Proving Temple's hypothesis for ¹Σg⁺, ³Σu⁺ and ¹Σu⁺ in Li₂He₂⁸⁺ (line, R = 1 bohr)

Two electrons move in the continuum around fixed nuclei: He(1), Li(1), Li(2) and He(2) lie on a line in that order, with spacing R, where R = 1. In atomic units Ĥ = h₁ + h₂ + 1/r₁₂, with h = −∇²/2 − 2/r_He(1) − 3/r_Li(1) − 3/r_Li(2) − 2/r_He(2). Energies omit the nuclear repulsion, 2·6/1 + 9/1 + 2·6/2 + 4/3 ≈ 28.333. The point group is D∞h, of whose rotations about the z axis only multiples of 45° are used to sort the states. In each of the sectors ¹Σg⁺ (totally symmetric), ³Σu⁺ (transforming like z) and ¹Σu⁺, the levels are E₀ ≤ E₁ ≤ …, with each multiplet counted once. How much repulsion must a bound on E₁ keep for Temple's inequality to bound E₀?

Bounds are rounded outwards (lower ones and ρ down, upper ones up). Gaps and widths come from the printed numbers, and the gaps are rounded up.

For a normalized ψ of K symmetrized correlated Gaussians, λ = ⟨Ĥ⟩ is an upper bound and r = (Ĥ − λ)ψ is the residual. If λ < ρ ≤ E₁, then (Ĥ − E₀)(Ĥ − ρ) ≥ 0, which gives Temple's E₀ ≥ λ − ‖r‖²/(ρ − λ). Even with half its kinetic energy, h is certified to stay above −17.2. So with T the electrons' kinetic energy and any s > 0, Ĥ + c ≥ (T + s)/2 for c = 34.4 + s/2. Dividing the product by Ĥ + c discounts the residual's short wavelengths, and gives the weighted bound E₀ ≥ λ − μ(ρ + c)/(ρ − λ) for a certified μ ≥ 2⟨r|(T + s)⁻¹|r⟩. Both norms are rounded up far enough to cover the rounding of λ.

The states of h below −2.68 are counted by the eigenvalues above 1 of its Birman–Schwinger kernel. Expanding that in 2024 Sturmians, with a bound on the rest, shows that eigenvalue number 24 is at most 0.982, so there are only 23: 5×σg + 4×σu + 3×πu + 2×πg + δg + δu. Gaussian orbitals |i⟩ approximate those, and 2×σg + πu + 2×σu + πg more, marked °, allow for correlation. Bounds on their residuals prove h ≥ Σ eᵢ|i⟩⟨i| − 2.68(1 − P), where P projects on all 31. These are the main ones used below, with their radius about the centre of charge, their mean inverse distance from each kind of centre (which shows where they sit) and their e:

orbital | √⟨r²⟩ | ⟨1/r_He(1)⟩ | ⟨1/r_Li(1)⟩ | e
1σg | 0.674 | 0.74 | 2.08 | −11.086
1σu | 0.856 | 0.85 | 2.02 | −9.520
2σg | 1.46 | 1.30 | 0.91 | −6.794
2σu | 1.56 | 1.30 | 1.03 | −6.147
3σg | 1.4 | 0.56 | 0.92 | −4.819
4σg | 2.0 | 0.72 | 0.80 | −3.562
4σu | 2.6 | 0.56 | 0.59 | −3.033
5σg | 2.5 | 0.51 | 0.64 | −2.977
6σu° | 1.8 | 0.73 | 1.78 | −1.036
7σg° | 1.5 | 0.65 | 2.07 | −0.978

Without repulsion a configuration has its bare energy, the sum of its e. A state with an electron outside P is only known to lie above −11.086 − 2.68 = −13.766, a ceiling on every bound from these orbitals. Bazley's projection restores part of the repulsion: by Cauchy–Schwarz, 1/r₁₂ is at least the operator that is (Q r₁₂ Q)⁻¹ on a set Q of configurations and 0 elsewhere, so that replacement lowers every level. A bound is set either by an eigenvalue of the matrix inside Q or by something left outside. Q starts from the lowest two configurations. Each later step adds the lowest one outside if that holds the bound down, and otherwise the one that gains most at that step. The first few give a certificate: with their bare energies D on a diagonal and a rounded matrix M ≥ Q r₁₂ Q, completing squares in D + M⁻¹ − x leaves as many negative ones as there are eigenvalues below x. That is done with the exact M⁻¹ and shown rounded, without terms under 0.0005, and rounding M and x can leave it a little below the table's row for the same configurations. The conclusions use each table's last row, and not these short certificates. Each table also shows how far below λ the two bounds on E₀ fall with that ρ, rounded up.

¹Σg⁺ has 7·8/2 (σg⊗σg) + 6·7/2 (σu⊗σu) + 4·5/2 (πu⊗πu) + 3·4/2 (πg⊗πg) + 1·2/2 (δg⊗δg) + 1·2/2 (δu⊗δu) = 67 configurations. With K = 256 (72 s), λ = −20.7445633, ‖r‖² = 0.397, s = 5, c = 36.9 and μ = 3.49×10⁻⁶.

added to Q | its bare energy | ρ set by | ρ | ρ − λ | Temple gap | weighted gap
nothing |  | (1σu)² | −19.040 | 1.7045633 | 0.233 | 0.0000366
(1σg)² | −11.086 − 11.086 = −22.172 | (1σu)² | −19.040 | 1.7045633 | 0.233 | 0.0000366
(1σu)² | −9.520 − 9.520 = −19.040 | Q's matrix | −17.992 | 2.7525633 | 0.145 | 0.0000240
1σu 2σu | −9.520 − 6.147 = −15.667 | Q's matrix | −17.941 | 2.8035633 | 0.142 | 0.0000237
1σg 3σg | −11.086 − 4.819 = −15.905 | Q's matrix | −17.931 | 2.8135633 | 0.142 | 0.0000236
1σg 7σg° | −11.086 − 0.978 = −12.064 | Q's matrix | −17.923 | 2.8215633 | 0.141 | 0.0000235
1σg 5σg | −11.086 − 2.977 = −14.063 | Q's matrix | −17.913 | 2.8315633 | 0.141 | 0.0000235
all 67 |  | Q's matrix | −17.803 | 2.9415633 | 0.135 | 0.0000227

Dropping the repulsion already gives ρ > λ. For the first three, with x = −17.943:

rows of M | rows of M⁻¹, to four decimals | diagonal of D + M⁻¹ − x
0.863  −0.270  −0.024 | 1.2680  0.3417  0.0830 | −2.9610
−0.270  1.072  −0.289 | 0.3417  1.0741  0.2046 | −0.0229
−0.024  −0.289  1.557 | 0.0830  0.2046  0.6815 | 2.9575

The quadratic form is about −2.961(v₁ − 0.115v₂ − 0.028v₃)² + 2.960(v₃ + 0.072v₂)² + 0.0010v₂². Outside Q nothing is below 1σg 2σg at −17.880, so E₁ ≥ −17.943, against the table's −17.941.

³Σu⁺ has 7·6 (σg⊗σu) + 4·3 (πu⊗πg) + 1·1 (δg⊗δu) = 55 configurations. With K = 256 (76 s), λ = −19.7116887, ‖r‖² = 0.375, s = 10, c = 39.4 and μ = 3.22×10⁻⁶.

added to Q | its bare energy | ρ set by | ρ | ρ − λ | Temple gap | weighted gap
nothing |  | 1σg 2σu | −17.233 | 2.4786887 | 0.152 | 0.0000288
1σg 1σu | −11.086 − 9.520 = −20.606 | 1σg 2σu | −17.233 | 2.4786887 | 0.152 | 0.0000288
1σg 2σu | −11.086 − 6.147 = −17.233 | Q's matrix | −16.580 | 3.1316887 | 0.120 | 0.0000235
1σg 4σu | −11.086 − 3.033 = −14.119 | Q's matrix | −16.566 | 3.1456887 | 0.120 | 0.0000234
1σg 6σu° | −11.086 − 1.036 = −12.122 | Q's matrix | −16.548 | 3.1636887 | 0.119 | 0.0000233
1σu 2σg | −9.520 − 6.794 = −16.314 | Q's matrix | −16.541 | 3.1706887 | 0.119 | 0.0000233
1σu 4σg | −9.520 − 3.562 = −13.082 | Q's matrix | −16.537 | 3.1746887 | 0.119 | 0.0000232
all 55 |  | Q's matrix | −16.520 | 3.1916887 | 0.118 | 0.0000231

Dropping the repulsion already gives ρ > λ. For the first three, with x = −16.567:

rows of M | rows of M⁻¹, to four decimals | diagonal of D + M⁻¹ − x
1.250  −0.216  −0.050 | 0.8216  0.1180  0.0301 | −3.2174
−0.216  1.579  −0.297 | 0.1180  0.6646  0.0803 | −0.0014
−0.050  −0.297  2.533 | 0.0301  0.0803  0.4048 | 2.8528

The quadratic form is about −3.217(v₁ − 0.037v₂ − 0.009v₃)² + 2.853(v₃ + 0.029v₂)² + 0.0006v₂². Outside Q nothing is below 1σu 2σg at −16.314, so E₁ ≥ −16.567, against the table's −16.566.

¹Σu⁺ has 7·6 (σg⊗σu) + 4·3 (πu⊗πg) + 1·1 (δg⊗δu) = 55 configurations. With K = 256 (77 s), λ = −18.8274510, ‖r‖² = 0.375, s = 10, c = 39.4 and μ = 5.52×10⁻⁶.

added to Q | its bare energy | ρ set by | ρ | ρ − λ | Temple gap | weighted gap
nothing |  | 1σg 2σu | −17.233 | 1.5944510 | 0.236 | 0.0000768
1σg 1σu | −11.086 − 9.520 = −20.606 | 1σg 2σu | −17.233 | 1.5944510 | 0.236 | 0.0000768
1σg 2σu | −11.086 − 6.147 = −17.233 | Q's matrix | −16.528 | 2.2994510 | 0.164 | 0.0000550
1σg 4σu | −11.086 − 3.033 = −14.119 | Q's matrix | −16.508 | 2.3194510 | 0.162 | 0.0000545
1σg 6σu° | −11.086 − 1.036 = −12.122 | Q's matrix | −16.478 | 2.3494510 | 0.160 | 0.0000539
1σu 2σg | −9.520 − 6.794 = −16.314 | Q's matrix | −16.466 | 2.3614510 | 0.159 | 0.0000537
1σu 7σg° | −9.520 − 0.978 = −10.498 | Q's matrix | −16.459 | 2.3684510 | 0.159 | 0.0000535
all 55 |  | Q's matrix | −16.419 | 2.4084510 | 0.156 | 0.0000527

Dropping the repulsion already gives ρ > λ. For the first three, with x = −16.51:

rows of M | rows of M⁻¹, to four decimals | diagonal of D + M⁻¹ − x
0.710  −0.250  −0.058 | 1.5036  0.2549  0.0655 | −2.5924
−0.250  1.554  −0.308 | 0.2549  0.7026  0.0915 | −0.0204
−0.058  −0.308  2.528 | 0.0655  0.0915  0.4082 | 2.7992

The quadratic form is about 2.799(v₃ + 0.023v₁ + 0.033v₂)² − 2.594(v₁ − 0.097v₂)² + 0.0013v₂². Outside Q nothing is below 1σu 2σg at −16.314, so E₁ ≥ −16.51, against the table's −16.508.

Below, E₀ is enclosed by λ and the smallest gap. Separate Ritz calculations bound E₁ from above. The width of E₀'s enclosure is given relative to the ionization energy (the ion's ground energy, from a separate trial function, less this level's upper bound: −11.084 + 20.744 = 9.660 for ¹Σg⁺, −11.084 + 19.711 = 8.627 for ³Σu⁺, −11.084 + 18.827 = 7.743 for ¹Σu⁺).

sector | leading configurations of E₀ → E₁ (uncertified) | E₀ | width | E₁ | E₁ − E₀
¹Σg⁺ | (1σg)² (96%) → (1σu)² (92%) | [−20.7445860, −20.7445633] | 0.00023% | [−17.803, −17.686] | [2.941, 3.059]
³Σu⁺ | 1σg 1σu (over 99%) → 1σg 2σu (97%) | [−19.7117118, −19.7116887] | 0.00027% | [−16.52, −16.496] | [3.191, 3.216]
¹Σu⁺ | 1σg 1σu (96%) → 1σg 2σu (88%) | [−18.8275037, −18.8274510] | 0.00068% | [−16.419, −16.354] | [2.408, 2.474]

The second Ritz value of ψ's Gaussians, −16.493 in ³Σu⁺, is above E₁ and would be a false ρ. The lowest triplet is ³Σu⁺, as the same methods give ³Σg⁺ ≥ −17.157, ³Πu ≥ −16.153, ³Πg ≥ −15.020 and at least −14.252 in every other sector.